Raising a lower bound with T1 and T2 operators, a few at a time: two C–H σ bonds of the molecule CCC1=C(N)N1

The molecule C₄H₈N₂ (SMILES CCC1=C(N)N1, with its heavy atoms numbered from the left). Bond lengths in Å: C2–H10 1.09; C2–H11 1.10. We keep 4 electrons in 4 atom-centred combinations of RHF/6-31G orbitals, and freeze the other 42. They are 1 = sp(C2→H10), 2 = s(H10), 3 = sp(C2→H11), 4 = s(H11).

Let a_p and b_p remove an up and a down electron from orbital p, and E_pq = a_p†a_q + b_p†b_q. Then H = Σ h_pq E_pq + ½ Σ (pq|rs) (E_pq E_rs − δ_qr E_ps) is defined by these rounded integrals, with h_pq = h_qp and (pq|rs) = (qp|rs) = (rs|pq). Any others are set to zero. That can drop small repulsion integrals, apart from their mean field, which we add to h. With that and the rounding, this H is only a model of the active space. Energies are in millihartree.
h11 = −1931, h22 = −1494, h33 = −1925, h44 = −1490, h12 = −408, h13 = −139, h14 = −50, h23 = −50, h24 = −34, h34 = −406
(11|11) = 791, (11|22) = 487, (11|33) = 656, (11|44) = 376, (22|22) = 811, (22|33) = 377, (22|44) = 261, (33|33) = 790, (33|44) = 486, (44|44) = 808
(12|12) = 14, (13|13) = 71, (14|14) = 6, (23|23) = 6, (34|34) = 14
(11|12) = −2, (11|13) = 29, (11|14) = 19, (11|23) = 8, (11|24) = −5, (11|34) = −23, (22|12) = 25, (22|13) = 24, (22|14) = 13, (22|23) = −17, (22|24) = −6, (22|34) = −7, (33|12) = −23, (33|13) = 30, (33|14) = 8, (33|23) = 19, (33|24) = −5, (33|34) = −2, (44|12) = −7, (44|13) = 24, (44|14) = −17, (44|23) = 13, (44|24) = −6, (44|34) = 25
(12|13) = 6, (12|23) = −2, (12|34) = 2, (13|14) = −5, (13|23) = −5, (13|34) = 6, (14|34) = −2

E₀ is the lowest energy of this finite-basis H for 4 electrons with total spin 0. ⟨H⟩ is linear in the moments γ_pq = ⟨E_pq⟩ and Γ(pq|rs) = ⟨E_pq E_rs⟩ − δ_qr γ_ps, the spin-free one- and two-electron reduced density matrices (RDMs). As H is real, we can take the state to be real, with γ_pq = γ_qp and Γ(pq|rs) = Γ(rs|pq) = Γ(qp|sr). Minimizing ⟨H⟩ over all values of the moments that meet a chosen set of necessary conditions is a semidefinite program, and gives a lower bound (the variational 2-RDM method, or bootstrap).

Our operators are the excitations E_pq, the triplet excitations M_pq = √6 b_p†a_q, the singlet pairs S_pq = b_q a_p + b_p a_q, the triplet pairs T_pq = √6 a_q a_p, the hole pairs S† and T†, and c_p = √2 a_p and c†. The square roots only clear fractions. Averaging a state over all directions of its spin leaves γ and Γ unchanged, so we always do so, for trial states too. Then γ and Γ determine the averages of our operators' products, through ⟨a_p†a_q⟩ = γ_pq/2, ⟨a_p†b_r†b_s a_q⟩ = [2Γ(pq|rs) + Γ(ps|rq)]/6 and ⟨a_p†a_r†a_s a_q⟩ = [Γ(pq|rs) − Γ(ps|rq)]/6, and the same with a and b exchanged.

The N-representability conditions that we impose are:
- Sum rules, two for the number of electrons and one for the total spin: Σ γ_pp = 4, Σ_r Γ(pq|rr) = 3γ_pq and Σ_r Γ(pr|rq) = 0.
- The square O†O has ⟨O†O⟩ ≥ 0 for every real combination O of the operators in a chosen basis, so that their moment matrix ⟨A†B⟩ is positive semidefinite. It has a block for each type of operator, and the constant 1 counts as type E. Complete blocks give the P (S, T), Q (S†, T†) and G (E, M) conditions.

For a cubic operator O, the three-body terms cancel in the anticommutator {O†, O} = O†O + OO†, which we take as its square. So ⟨{O†, O}⟩ ≥ 0 is one more condition on the same moments (Erdahl). Cubic operators in the basis get blocks of their own, with entries ⟨{A†, B}⟩. The blocks Ec and Ma hold the products E_pq c_r (spin 1/2) and M_pq a_r (spin 3/2), and if complete they give the T2 condition. Sc and Ta hold S_pq c_r (spin 1/2) and T_pq a_r (spin 3/2), and give T1. Not all are independent, as S_pq c_r + S_qr c_p + S_rp c_q = 0. As in the T2′ condition, block Ec can also take linear operators L′ and L″, through ⟨(O + L′)†(O + L′) + (O + L″)(O + L″)†⟩ ≥ 0.

This H is small enough to diagonalize, so we do that first. To make a trial state, we take the main kets of the exact lowest state, and optimize and round their amplitudes. This trial state, which we don't normalize, gives an upper bound. In its kets, pq creates the singlet pair a_p†b_q† + a_q†b_p†, and pp creates a_p†b_p†.
ψ = 500|12 34⟩ + 467|11 34⟩ + 465|12 33⟩ + 417|11 33⟩ + 362|11 44⟩ + 359|22 33⟩ + 353|12 44⟩ + 351|22 34⟩ + 233|22 44⟩ + 20|13 24⟩ − 16|13 22⟩ − 16|13 44⟩ − 14|11 22⟩ − 14|33 44⟩ − 13|14 22⟩ − 13|23 44⟩ + 7|11 23⟩ + 7|14 33⟩
Its energy is U ≈ −5629.181, and its correlation energy, counted from the determinant of its most occupied natural orbitals, is 32. The orbitals hold 1.11, 0.89, 1.11 and 0.89 electrons. By the gap we mean U minus the lower bound, and by a gain or loss a rise or fall of the lower bound. We also use E₀ to judge our progress and decide when to stop.

We start with every linear and quadratic operator in the basis. The bound is then −5630.215.

At each step we look for single operators or small groups that would rule out the current minimizer, and shortlist them, mainly by cheap estimates that use ψ. We try each candidate by solving again, and keep the one that raises the bound most per operator. Those that we show or work through are picked afterwards: the winner, and a sample that favours large gains and violations. Choices are made before rounding, and ties or very near ties are broken arbitrarily. Gains, losses and computed bounds follow from the rounded gaps, so a very small gain or loss shows as zero. Moments, matrix entries, weights and other diagnostics are each rounded from unrounded values, so they can disagree in the last digits, or show as zero when small. Numbers are computed in floating point unless they are called proved. Proved bounds are rounded outwards, and the windows between them come from the printed numbers, as do percentages. By the minimizer we mean the optimal moments, taken near their analytic centre if they aren't unique.

The dual solution is a certificate: it writes ⟨H⟩ as the bound plus nonnegative terms, such as weighted squares. A term's slack is its value in ψ, so the slacks add up to the gap and show where the bound, or ψ, falls short. In a tight certificate, an operator's square can therefore have a large weight only if the operator nearly annihilates ψ. A certificate's split into squares isn't unique, so squares that we quote in different places can come from different splits. If a square averages to −v at the minimizer, forcing it up to zero should raise the bound by about kv²/2, where k is its stiffness. A new operator often gains more than that, since it allows other squares too. One extra solve gives the stiffness of every square: 1/k = gᵀ(∇²Φ)⁻¹g, where g is the gradient of that average with respect to the independent moments, and Φ = −μ Σ log det is the interior-point solver's barrier, summed over the blocks and scalar inequalities, at the central path's point with μ = gap/200.

Step 1. The gap is 1.034. We try 22 candidates, and show 6.
Slack in each block or other part of the certificate, leaving out any that rounds to zero: E 0.58, M 0.29, S 0.05, S† 0.04, T 0.03, T† 0.04.
Terms with most slack, taking at most one from each block: the square of E44 + 0.99 E33 + 0.32 E24 − 1.98 + … with weight 310 has 0.40; the square of M33 + 0.84 M44 − 0.26 M11 + 0.18 M12 + … with weight 55 has 0.24.
The off-diagonal moments that lower the minimizer's energy most, relative to ψ, are Γ(13|31) = −0.627 (−0.623 in ψ; coefficient 71 in ⟨H⟩, counting every term with this moment), Γ(13|13) = −0.011 (−0.007 in ψ; coefficient 71 in ⟨H⟩) and Γ(13|22) = −0.025 (−0.020 in ψ; coefficient 48 in ⟨H⟩).
add | lowest eigenvector of the enlarged matrix | eigenvalue −v | eigenvector's square in ψ | k | kv²/2 | gain
E13c4, E14c3, E24c2, E24c4, E42c4 | 0.8 E13c4 − 0.5 E14c3 + 0.3 E24c4 − 0.02 E42c4 + … | −0.0023 | 0.0031 | 43000 | 0.11 | 0.104
M11a4, M12a3, M31a2, M33a4, M41a4 | 0.7 M33a4 − 0.6 M31a2 + 0.3 M12a3 − 0.3 M11a4 + … | −0.0056 | 0.00055 | 66000 | 1.0 | 0.675
M21a2, M23a4, M41a4, M42a3 | 0.6 M21a2 − 0.6 M23a4 + 0.3 M42a3 − 0.3 M41a4 | −0.0043 | 0.0015 | 52000 | 0.48 | 0.348
S11c2, S13c4, S14c3, S24c1, S33c2 | 0.7 S13c4 − 0.6 S11c2 − 0.3 S14c3 + 0.2 S33c2 + … | −0.0063 | 0.00028 | 54000 | 1.1 | 0.678
S11c2, S13c4, S24c1, S33c2 | 0.8 S11c2 − 0.5 S13c4 − 0.3 S33c2 + 0.05 S24c1 | −0.0053 | 0.00093 | 28000 | 0.39 | 0.226
S22c1, S24c3, S44c1 | 0.8 S22c1 − 0.6 S24c3 − 0.3 S44c1 | −0.0041 | 0.0020 | 25000 | 0.21 | 0.147
We keep S11c2, S13c4, S14c3, S24c1 and S33c2. To see why S13c4 and S33c2 go together, note that S13c4|11 34⟩ = −0.5 S33c2|12 33⟩. These kets have amplitudes 467 and 465 in ψ, so they cancel in S13c4 + 0.5 S33c2. Its square averages to 0.016 in ψ, against 0.54 for S13c4 alone. The new certificate has S33c2 in the square of S13c4 − 0.53 S11c2 − 0.51 S14c3 + 0.24 S33c2 − 0.08 S24c1, with weight 107, and its cross terms with S33c2 supply 8.7 of the coefficient 12 of Γ(13|43) in ⟨H⟩.

Step 2. The gap is 0.356. We try 24 candidates, and show 8.
Slack by part: E 0.165, M 0.045, S 0.041, S† 0.031, T 0.013, T† 0.013, Sc 0.048.
(a) The minimizer has Γ(14|14) = −0.0059 (−0.0066 in ψ; coefficient 6 in ⟨H⟩). For A = S11c2, B = S33c2, C = S44c2 and D = S44c1,
⟨{A†, A}⟩ = 8 − 8γ11 − 4γ22 + 4Γ(11|11) + 4Γ(11|22) = 0.0013
⟨{A†, B}⟩ = 4Γ(13|13) = −0.0301, ⟨{B†, B}⟩ = 8 − 4γ22 − 8γ33 + 4Γ(22|33) + 4Γ(33|33) = 1.7162
⟨{A†, C}⟩ = 4Γ(14|14) = −0.0236, ⟨{B†, C}⟩ = 4Γ(34|34) = 1.5961, ⟨{C†, C}⟩ = 8 − 4γ22 − 8γ44 + 4Γ(22|44) + 4Γ(44|44) = 1.6036
⟨{A†, D}⟩ = −4Γ(14|24) = 0.0053, ⟨{B†, D}⟩ = 0, ⟨{C†, D}⟩ = −4γ12 + 4Γ(12|44) = −0.430, ⟨{D†, D}⟩ = 8 − 4γ11 − 8γ44 + 4Γ(11|44) + 4Γ(44|44) = 1.72
So O = A + 0.4B − 0.4C − 0.1D has ⟨{O†, O}⟩ = −0.0017, against 0.0019 in ψ.
Adding S44c1 and S44c2 would give the enlarged matrix the lowest eigenvalue −0.0033, whose eigenvector's square has stiffness 16000, which suggests a gain of 0.087. They gain 0.084, and separately they gain 0.001 and 0.010.
(b) For A = S11c2, B = S44c3 and C = S14c3,
⟨{A†, A}⟩ = 8 − 8γ11 − 4γ22 + 4Γ(11|11) + 4Γ(11|22) = 0.0013
⟨{A†, B}⟩ = 0, ⟨{B†, B}⟩ = 8 − 4γ33 − 8γ44 + 4Γ(33|44) + 4Γ(44|44) = 0.0027
⟨{A†, C}⟩ = 2Γ(14|23) = 0.0207, ⟨{B†, C}⟩ = −4γ14 + 2Γ(14|33) + 4Γ(14|44) = 0.0365, ⟨{C†, C}⟩ = 4 − 2γ11 − 2γ33 − 2γ44 + Γ(11|33) + 2Γ(11|44) + 2Γ(14|41) + Γ(33|44) = 0.63
So O = A + B − 0.1C has ⟨{O†, O}⟩ = −0.0011, against 0.00042 in ψ.
Adding S44c3 would give eigenvalue −0.0011 and stiffness 35000, so we expect 0.021. It gains 0.084.
Gains from other candidates: S11c3 → 0.009; S12c4 → 0.018; S22c3 → 0.026; S33c1 and S44c2 → 0.057; S34c2 and S44c2 → 0.111; S44c2 → 0.010.
We keep S44c3, which takes three electrons from sp(C2→H11) and s(H11). Note that S44c3|13 44⟩ = −2 S14c3|11 34⟩. These kets have amplitudes −16 and 467 in ψ, so they cancel in S44c3 − 0.069 S14c3. Its square averages to 0.0017 in ψ, against 0.0032 for S44c3 alone. The new certificate has S44c3 in the square of S44c3 + S11c2 − 0.11 S14c3 + 0.09 S13c4 + …, with weight 84.

Step 3. The gap is 0.272. We try 23 candidates, and show 9.
Terms with most slack: the square of M12 + 0.87 M34 + 0.79 M43 + 0.68 M21 + … with weight 11 has 0.05; the square of S13c4 − 0.83 S11c2 − 0.54 S14c3 − 0.5 S44c3 + … with weight 80 has 0.05.
For A = S11c2, B = S44c3, C = S13c4 and D = S12c3,
⟨{A†, A}⟩ = 8 − 8γ11 − 4γ22 + 4Γ(11|11) + 4Γ(11|22) = 0.001762
⟨{A†, B}⟩ = 0, ⟨{B†, B}⟩ = 8 − 4γ33 − 8γ44 + 4Γ(33|44) + 4Γ(44|44) = 0.003309
⟨{A†, C}⟩ = 2Γ(13|24) = 0.01815, ⟨{B†, C}⟩ = 2γ14 − 2Γ(13|34) − 2Γ(14|33) − 2Γ(14|44) = 0.03435, ⟨{C†, C}⟩ = 4 − 2γ11 − 2γ33 − 2γ44 + 2Γ(11|33) + Γ(11|44) + 2Γ(13|31) + Γ(33|44) = 0.5437
⟨{A†, D}⟩ = 2γ13 − 2Γ(11|13) + 2Γ(12|23) = −0.0091, ⟨{B†, D}⟩ = 4Γ(14|24) = −0.0056, ⟨{C†, D}⟩ = γ24 − Γ(11|24) − Γ(12|41) + Γ(23|34) = 0.001, ⟨{D†, D}⟩ = 4 − 2γ11 − 2γ22 − 2γ33 + 2Γ(11|22) + Γ(11|33) + 2Γ(12|21) + Γ(22|33) = 2.33
So O = A + B − 0.1C + 0.006D has ⟨{O†, O}⟩ = −0.000086, against 0.00034 in ψ.
Adding S12c3 would give eigenvalue −0.000058 and stiffness 1700000, so we expect 0.003. It gains 0.006.
Other candidates:
add | eigenvector | −v | in ψ | k | kv²/2 | gain
S11c3, S22c3, S22c4 | 0.7 S44c3 + 0.4 S22c3 − 0.3 S11c3 + 0.3 S11c2 + … | −0.0024 | 0.00067 | 6800 | 0.020 | 0.069
S11c3, S22c3, S23c1 | 0.7 S44c3 + 0.4 S22c3 − 0.4 S11c3 − 0.2 S23c1 + … | −0.0028 | 0.00012 | 6300 | 0.025 | 0.070
S11c3, S22c4 | 0.7 S44c3 − 0.5 S13c4 + 0.3 S14c3 − 0.3 S24c1 + … | −0.0014 | 0.00026 | 44000 | 0.043 | 0.063
S11c4 | 0.7 S11c2 − 0.5 S13c4 + 0.5 S44c3 + 0.007 S11c4 + … | −0.000094 | 0.00023 | 1100000 | 0.005 | 0.009
S12c4 | 0.6 S24c1 − 0.5 S13c4 + 0.4 S44c3 + 0.3 S12c4 + … | −0.00035 | 0.000062 | 560000 | 0.034 | 0.039
S14c2 | 0.6 S13c4 − 0.4 S24c1 − 0.4 S44c3 + 0.4 S14c2 + … | −0.00049 | 0.000081 | 250000 | 0.030 | 0.039
S22c1 | 0.6 S13c4 − 0.6 S11c2 − 0.3 S14c3 + 0.1 S22c1 + … | −0.000037 | 0.00022 | 1600000 | 0.001 | 0.003
S33c4 | 0.8 S13c4 − 0.5 S14c3 − 0.4 S33c4 + 0.2 S33c2 + … | −0.00024 | 0.00029 | 27000 | 0.001 | 0.002
We keep S12c4, which takes three electrons from sp(C2→H10), s(H10) and s(H11). Note that (S24c1)†|12 34⟩ = −0.5 (S12c4)†|12 34⟩ and (S24c1)†|13 24⟩ = (S12c4)†|12 34⟩. In ψ, |12 34⟩ and |13 24⟩ have amplitudes 500 and 20, so they cancel in the adjoint of S24c1 + 0.46 S12c4. Its square averages to 0.0020 in ψ, against 0.54 for S24c1 alone. The new certificate has S12c4 in the square of S13c4 − 0.7 S24c1 − 0.62 S14c3 − 0.3 S12c4 + …, with weight 93.

Step 4. The gap is 0.233. We try 22 candidates, and show 7.
Slack by part: E 0.095, M 0.062, S 0.023, S† 0.021, Sc 0.032.
The minimizer has Γ(13|13) = −0.0082 (−0.0072 in ψ; coefficient 71 in ⟨H⟩). For A = S11c2, B = S44c2, C = S33c2 and D = S34c2,
⟨{A†, A}⟩ = 8 − 8γ11 − 4γ22 + 4Γ(11|11) + 4Γ(11|22) = 0.0019
⟨{A†, B}⟩ = 4Γ(14|14) = −0.0260, ⟨{B†, B}⟩ = 8 − 4γ22 − 8γ44 + 4Γ(22|44) + 4Γ(44|44) = 1.6059
⟨{A†, C}⟩ = 4Γ(13|13) = −0.0330, ⟨{B†, C}⟩ = 4Γ(34|34) = 1.5970, ⟨{C†, C}⟩ = 8 − 4γ22 − 8γ33 + 4Γ(22|33) + 4Γ(33|33) = 1.7166
⟨{A†, D}⟩ = 4Γ(13|14) = 0.0046, ⟨{B†, D}⟩ = −4γ34 + 2Γ(22|34) + 4Γ(34|44) = −0.479, ⟨{C†, D}⟩ = −4γ34 + 2Γ(22|34) + 4Γ(33|34) = 0.032, ⟨{D†, D}⟩ = 4 − 2γ22 − 2γ33 − 2γ44 + Γ(22|33) + Γ(22|44) + 2Γ(33|44) + 2Γ(34|43) = 2.33
So O = A − 0.47B + 0.46C − 0.1D has ⟨{O†, O}⟩ = −0.0022, against 0.0015 in ψ.
Adding S34c2 and S44c2 would give eigenvalue −0.0037 and stiffness 19000, so we expect 0.13. They gain 0.097, and separately they gain 0.006 and 0.011.
Gains from other candidates: S11c3 and S11c4 → 0.086; S22c3 → 0.009; S22c4 → 0.007; S23c4 and S44c2 → 0.088; S44c1 → 0.008; S44c2 → 0.011.
We keep S34c2 and S44c2.

Step 5. The gap is 0.136. We try 21 candidates, and show 9.
Terms with most slack: the square of E22 + 0.64 E44 + 0.47 E12 − 2 + … with weight 556 has 0.039; the square of S13c4 − 0.56 S24c1 − 0.52 S14c3 + 0.37 S33c2 + … with weight 103 has 0.024; the square of S34† + 0.7 S33† + 0.52 S44† + 0.27 S12† + … with weight 101 has 0.009.
The minimizer has Γ(13|34) = −0.0311 (−0.0279 in ψ; coefficient 12 in ⟨H⟩) and γ14 = 0.0052 (0.0035 in ψ; coefficient −100 in ⟨H⟩). For A = S44c3, B = S24c1, C = S22c3 and D = S13c4,
⟨{A†, A}⟩ = 8 − 4γ33 − 8γ44 + 4Γ(33|44) + 4Γ(44|44) = 0.00331
⟨{A†, B}⟩ = 2Γ(13|24) = 0.01790, ⟨{B†, B}⟩ = 4 − 2γ11 − 2γ22 − 2γ44 + Γ(11|22) + Γ(11|44) + 2Γ(22|44) + 2Γ(24|42) = 0.5413
⟨{A†, C}⟩ = 4Γ(24|24) = −0.02687, ⟨{B†, C}⟩ = 2Γ(13|42) = −0.9554, ⟨{C†, C}⟩ = 8 − 8γ22 − 4γ33 + 4Γ(22|22) + 4Γ(22|33) = 1.7118
⟨{A†, D}⟩ = 2γ14 − 2Γ(13|34) − 2Γ(14|33) − 2Γ(14|44) = 0.0341, ⟨{B†, D}⟩ = γ23 − Γ(11|23) − Γ(12|31) − Γ(23|44) − Γ(24|43) = 0.0159, ⟨{C†, D}⟩ = −2Γ(12|42) = −0.0303, ⟨{D†, D}⟩ = 4 − 2γ11 − 2γ33 − 2γ44 + 2Γ(11|33) + Γ(11|44) + 2Γ(13|31) + Γ(33|44) = 0.543
So O = A − 0.35B − 0.18C − 0.06D has ⟨{O†, O}⟩ = −0.00028, against 0.00015 in ψ.
Adding S22c3 would give eigenvalue −0.00058 and stiffness 97000, so we expect 0.016. It gains 0.025.
Other candidates:
add | eigenvector | −v | in ψ | k | kv²/2 | gain
S11c3 | 0.8 S13c4 + 0.4 S33c2 − 0.4 S14c3 + 0.017 S11c3 + … | −0.000032 | 0.00019 | 1500000 | 0.001 | 0.001
S11c3, S11c4 | 0.7 S13c4 − 0.4 S44c3 + 0.4 S24c1 + 0.4 S33c2 + … | −0.00077 | 0.000056 | 90000 | 0.027 | 0.041
S11c3, S22c4 | 0.7 S13c4 − 0.4 S44c3 + 0.4 S33c2 + 0.3 S24c1 + … | −0.00078 | 0.000051 | 90000 | 0.027 | 0.046
S12c3 | 0.8 S11c2 − 0.4 S33c2 + 0.3 S44c3 + 0.005 S12c3 + … | −0.000056 | 0.00012 | 830000 | 0.001 | 0.003
S23c1 | 0.8 S11c2 − 0.4 S33c2 + 0.3 S44c3 − 0.009 S23c1 + … | −0.000052 | 0.00011 | 860000 | 0.001 | 0.003
S23c4 | 0.7 S33c2 − 0.5 S44c2 − 0.3 S24c1 + 0.3 S23c4 + … | −0.000090 | 0.00015 | 72000 | <0.001 | 0.001
S24c3 | 0.7 S33c2 − 0.5 S44c2 − 0.3 S24c1 − 0.3 S24c3 + … | −0.000085 | 0.00014 | 85000 | <0.001 | 0.001
S33c1, S44c1 | 0.5 S11c2 − 0.5 S44c1 − 0.4 S13c4 + 0.3 S33c1 + … | −0.0010 | 0.00028 | 9500 | 0.005 | 0.015
We keep S22c3, which takes three electrons from s(H10) and sp(C2→H11). The new certificate has S22c3 in the square of S24c1 + 0.48 S13c4 − 0.39 S44c3 + 0.25 S33c2 + 0.2 S22c3 + …, with weight 78, and its cross terms with S22c3 supply −32 of the coefficient −34 of Γ(22|23) in ⟨H⟩.

Step 6. The gap is 0.111. We try 17 candidates, and show 6.
add | eigenvector | −v | in ψ | k | kv²/2 | gain
S11c3, S22c4 | 0.6 S13c4 − 0.5 S11c2 − 0.4 S22c3 + 0.3 S33c2 + … | −0.0012 | 0.00036 | 16000 | 0.012 | 0.024
S11c3, S23c1 | 0.5 S22c3 − 0.4 S11c3 − 0.4 S13c4 + 0.4 S11c2 + … | −0.0014 | 0.00009 | 12000 | 0.012 | 0.014
S22c1 | 0.5 S33c2 + 0.4 S44c3 − 0.4 S11c2 + 0.3 S22c1 + … | −0.00021 | 0.00012 | 90000 | 0.002 | 0.007
S24c3 | 0.6 S33c2 − 0.4 S44c2 − 0.4 S24c3 + 0.4 S44c3 + … | −0.00033 | 0.00010 | 38000 | 0.002 | 0.005
S33c1 | 0.9 S44c3 − 0.4 S24c1 + 0.2 S11c2 + 0.05 S33c1 + … | −0.00020 | 0.000042 | 390000 | 0.008 | 0.016
S33c1, S44c1 | 0.5 S13c4 + 0.5 S44c1 − 0.4 S14c3 − 0.4 S11c2 + … | −0.00086 | 0.00027 | 11000 | 0.004 | 0.022
We keep S33c1, which takes three electrons from sp(C2→H10) and sp(C2→H11).

Step 7. The gap is 0.095. We try 20 candidates, and show 8.
Terms with most slack: the square of E22 + 0.6 E44 + 0.47 E12 − 1.97 + … with weight 554 has 0.033; the square of S13c4 + 0.62 S33c2 − 0.38 S14c3 − 0.31 S44c2 + … with weight 68 has 0.013.
add | eigenvector | −v | in ψ | k | kv²/2 | gain
S11c3, S22c1, S44c1 | 0.5 S44c1 + 0.4 S22c1 + 0.4 S13c4 − 0.4 S33c1 + … | −0.0015 | 0.00009 | 13000 | 0.015 | 0.027
S11c3, S23c1 | 0.5 S22c3 − 0.4 S11c3 − 0.4 S13c4 + 0.3 S44c3 + … | −0.0012 | 0.00008 | 15000 | 0.011 | 0.019
S11c3, S23c1, S44c1 | 0.5 S13c4 − 0.4 S22c3 + 0.4 S44c1 + 0.3 S11c3 + … | −0.0015 | 0.00002 | 12000 | 0.014 | 0.030
S22c1 | 0.6 S33c2 + 0.5 S13c4 − 0.4 S44c2 + 0.2 S22c1 + … | −0.000056 | 0.00010 | 210000 | <0.001 | 0.002
S23c1, S44c1 | 0.6 S44c1 + 0.5 S13c4 − 0.4 S14c3 − 0.4 S33c1 + … | −0.0011 | 0.00002 | 11000 | 0.007 | 0.009
S24c3 | 0.6 S33c2 − 0.5 S24c3 − 0.5 S44c2 − 0.3 S34c2 + … | −0.00029 | 0.00013 | 31000 | 0.001 | 0.003
S33c4 | 0.7 S13c4 − 0.4 S33c4 − 0.4 S14c3 + 0.3 S33c2 + … | −0.00026 | 0.00014 | 31000 | 0.001 | 0.003
S44c1 | 0.6 S13c4 − 0.5 S14c3 + 0.4 S44c1 − 0.3 S33c1 + … | −0.00069 | 0.00028 | 13000 | 0.003 | 0.006
We keep S11c3, S23c1 and S44c1. Note that (S44c1)†|12 33⟩ = (S34c2)†|11 34⟩. These kets have amplitudes 465 and 467 in ψ, so they cancel in the adjoint of S44c1 − S34c2. Its square averages to 0.10 in ψ, against 1.7 for S44c1 alone. The new certificate has S44c1 in the square of S33c2 + 0.84 S13c4 − 0.65 S44c2 + 0.52 S44c1 − 0.3 S34c2 + …, with weight 18, and its cross terms with S44c1 supply −32 of the coefficient −46 of Γ(11|34) in ⟨H⟩.

With 14 operators added, the bound is −5629.246 and the gap is 0.065. We stop here, because little is left to gain in this way.

To judge what completing one block would gain, we can add up kv²/2 over the negative eigenvectors that it would have at the last minimizer:
block | lowest eigenvalue | Σ kv²/2 | gain
Ec | −0.00050 | 0.069 | 0.052
Ma | −0.00053 | 0.028 | 0.023
Sc | −0.00063 | 0.027 | 0.023
Ta | 0 | 0 | 0.000
Completing every cubic block would leave a gap of 0.013.

To see which of the first 6 choices still matter, we take each out of the final basis in turn:
operators | gain when added | loss if removed now
S11c2, S13c4, S14c3, S24c1, S33c2 | 0.678 | 0.561
S44c3 | 0.084 | 0.040
S12c4 | 0.039 | 0.017
S34c2, S44c2 | 0.097 | 0.038
S22c3 | 0.025 | 0.019
S33c1 | 0.016 | 0.011

A cheaper search takes the candidate with the highest score per operator at each step, without trying the others. Let −v be the lowest eigenvalue that the candidate's block would have at the minimizer, and s the average in ψ of that eigenvector's square. To offset the factors √6, we divide the violations in blocks Ma and Ta by 1.5 before comparing them. From the same start, each score picks up to 14 operators, and stops sooner if it finds no candidate that fits. These are its picks, and the gap after each:
By the violation v: S13c2, S22c1, S24c3 and S44c1 → 0.789; S23c4 → 0.376; S14c3 and S33c1 → 0.275; S11c4 → 0.200; S23c1 → 0.143; S11c2 → 0.126; S13c4 → 0.092; S33c4 → 0.084; S44c3 → 0.073; S22c3 → 0.065.
By the relative violation v/(v + s): S23c4, S24c3 and S44c1 → 0.865; S33c4 → 0.820; S22c1 → 0.608; S23c1 → 0.349; S12c3 → 0.293; S11c4 → 0.227; S11c2 → 0.224; S11c3 → 0.212; S22c3 → 0.203; S22c4 → 0.111; S44c2 → 0.094; S44c3 → 0.071.
By their product v²/(v + s): S13c2, S22c1, S24c3 and S44c1 → 0.789; S23c4 → 0.376; S14c3 and S33c1 → 0.275; S11c4 and S23c1 → 0.143; S11c2 → 0.126; S13c4 → 0.092; S33c4 → 0.084; S14c2 and S22c4 → 0.059.
By the estimate kv²/2, capped at gap × v/(v + s): M21a2, M23a4, M41a4 and M42a3 → 0.686; M11a4 → 0.366; M32a4 and M42a4 → 0.251; M12a3 → 0.172; M33a4 → 0.115; M31a2 → 0.101; M41a3 → 0.087; M31a4 → 0.081; M12a4 → 0.075; M11a3 → 0.064.
The search above, which also tried larger groups, left 0.065 after 14 operators.

The sum-of-squares certificate for the conditions that we chose, rounded to rational numbers and verified in exact arithmetic, proves E₀ ≥ −5629.247. These are some of its main squares:
weight | operator | slack
424 | E22 + 0.66 E44 + 0.47 E12 − 1.97 + … | 0.022
142 | S24c1 + 0.35 S22c3 − 0.34 S44c3 + 0.28 S12c4 + … | 0.005
121 | S44c3 + 0.17 S11c2 + 0.17 S13c4 − 0.14 S11c3 + … | 0.001
67 | S13c4 − 0.84 S14c3 + 0.38 S11c2 + 0.22 S44c2 + … | 0.004
61 | S33c2 − 0.77 S44c2 + 0.41 S14c3 − 0.23 S34c2 + … | 0.003
6.5 | S11c2 − 0.65 S22c3 + 0.52 S11c3 − 0.44 S44c1 + … | 0.0004
Note that S13c4|12 34⟩ = S14c3|12 34⟩ and S13c4|13 24⟩ = −2 S14c3|12 34⟩. In ψ, |12 34⟩ and |13 24⟩ have amplitudes 500 and 20, so they cancel in S13c4 − 0.92 S14c3. Its square averages to 0.0064 in ψ, against 0.54 for S13c4 alone.

With the trial state, we have proved −5629.247 ≤ E₀ ≤ −5629.180, a window of 0.067, or 0.21% of ψ's correlation energy. Our earlier diagonalization gave E₀ ≈ −5629.194, so the lower bound is off by 0.053 and the upper by 0.014.